Ground-state bootstrap of a soft mode with three components

On the whole of ℝ³, with ħ = 1, H = ½(p_x² + p_y² + p_z²) + V and
  V = 3(x² + y² + z²) − (x² + y² + z²)² − 0.25(x²y² + x²z² + y²z²) + 0.5(x² + y² + z²)³ + 0.5(xy + yz + xz).
Bound the ground energy E₀ on both sides.

Bounds, including derived ones, are rounded outwards (lower ones down, upper ones up). Widths and growth factors come from the printed numbers, and keep two significant digits.

Expanded, V = 0.5x⁶ + 1.5x⁴y² + 1.5x⁴z² + 1.5x²y⁴ + 3x²y²z² + 1.5x²z⁴ + 0.5y⁶ + 1.5y⁴z² + 1.5y²z⁴ + 0.5z⁶ − x⁴ − 2.25x²y² − 2.25x²z² − y⁴ − 2.25y²z² − z⁴ + 3x² + 0.5xy + 0.5xz + 3y² + 0.5yz + 3z². The ground state is invariant under (x, y, z) → (−x, −y, −z), (y, z) → (z, y) and (x, y) → (y, x). The partial derivatives of V are
  V_x = 3x⁵ + 6x³y² + 6x³z² + 3xy⁴ + 6xy²z² + 3xz⁴ − 4x³ − 4.5xy² − 4.5xz² + 6x + 0.5y + 0.5z
  V_y = 3x⁴y + 6x²y³ + 6x²yz² + 3y⁵ + 6y³z² + 3yz⁴ − 4.5x²y − 4y³ − 4.5yz² + 0.5x + 6y + 0.5z
  V_z = 3x⁴z + 6x²y²z + 6x²z³ + 3y⁴z + 6y²z³ + 3z⁵ − 4.5x²z − 4.5y²z − 4z³ + 0.5x + 0.5y + 6z
Stationarity, ⟨[H, O]⟩ = 0, gives
  O = xp_x: ⟨p_x²⟩ = 3⟨x⁶⟩ + 6⟨x⁴y²⟩ + 6⟨x⁴z²⟩ + 3⟨x²y⁴⟩ + 6⟨x²y²z²⟩ + 3⟨x²z⁴⟩ − 4⟨x⁴⟩ − 4.5⟨x²y²⟩ − 4.5⟨x²z²⟩ + 6⟨x²⟩ + 0.5⟨xy⟩ + 0.5⟨xz⟩
So E₀ = ⟨ε⟩, with ε = 2x⁶ + 6x⁴y² + 6x⁴z² + 6x²y⁴ + 12x²y²z² + 6x²z⁴ + 2y⁶ + 6y⁴z² + 6y²z⁴ + 2z⁶ − 3x⁴ − 6.75x²y² − 6.75x²z² − 3y⁴ − 6.75y²z² − 3z⁴ + 6x² + xy + xz + 6y² + yz + 6z².

Every state has ⟨O†O⟩ ≥ 0, and the ground state also has ⟨O†[H, O]⟩ ≥ 0, as O cannot lower its energy.

Give weight 1 to x, y and z and weight 3 to each momentum. Both conditions, for all O up to a total weight, and stationarity, for products of two such O, form a semidefinite program in the moments. Its least and greatest ⟨H⟩ bound E₀, and its duals are checked exactly. The width between the bounds is relative to the zero-point energy, E₀ − min V ≈ 3.44.

constraints | free moments | lower | upper | width | seconds
⟨V⟩ with position moments only | 13 | −0.0001 | none | — | 0.03
weight 3, without ⟨O†[H, O]⟩ ≥ 0 | 13 | 3.31 | none | — | 0.06
weight 3 (23 operators) | 17 | 3.31 | 3.90 | 0.17 | 0.1
weight 4 (47 operators) | 38 | 3.416 | 3.502 | 0.025 | 0.4
weight 5 (86 operators) | 67 | 3.44115 | 3.4458 | 0.0014 | 2
weight 6 (150 operators) | 107 | 3.441525 | 3.441638 | 3.3×10⁻⁵ | 8
weight 7 (249 operators) | 170 | 3.44155460 | 3.44155489 | 8.4×10⁻⁸ | 56

Trial states give E₀ ≤ 3.454 (Hartree product) and E₀ ≤ 3.44155466 (24 oscillator states a variable). The bootstrap's upper bound passes the first at weight 5.

With constraints left out at weight 5, each bound's distance from the opposite end of the best interval, [3.44155460, 3.44155466], grows by the factor in brackets:

restriction | lower | upper
momenta appear in no product | 3.4334 (×20) | 3.85 (×96)
no O above weight 3 mixes variables | 3.378 (×160) | 3.68 (×56)
no O above weight 3 mixes three variables | 3.44086 (×1.7) | 3.4479 (×1.5)
⟨O†O⟩ only without momenta | 2.99 (×1100) | 3.77 (×77)
⟨O†[H, O]⟩ ≥ 0 only to weight 4, stationarity kept | 3.44102 (×1.3) | 3.468 (×6.2)

The same constraints bound other means. The further columns are uncertified.

mean of | certified at weight 5 | a loose optimum at weight 3, without ⟨O†[H, O]⟩ ≥ 0 | Hartree product state
x² | [0.20878, 0.20942] | 0.2236 | 0.21
xy | [−0.00820, −0.00788] | −0.0096 | 0 within 10⁻⁴
x⁴ | [0.12476, 0.12563] | 0.1493 | 0.12
p_x² | [1.2072, 1.2091] | 1.12 | 1.22

The loose optimum has ⟨x⁴⟩/⟨x²⟩² = 2.99, while the true ratio is in [2.844, 2.883]. The covariance of x and y is in [−0.00820, −0.00788], so they are anticorrelated. The variance of x is at least 0.208, so the dipole sum rule makes its polarizability at least 4 × 0.208² ≥ 0.173.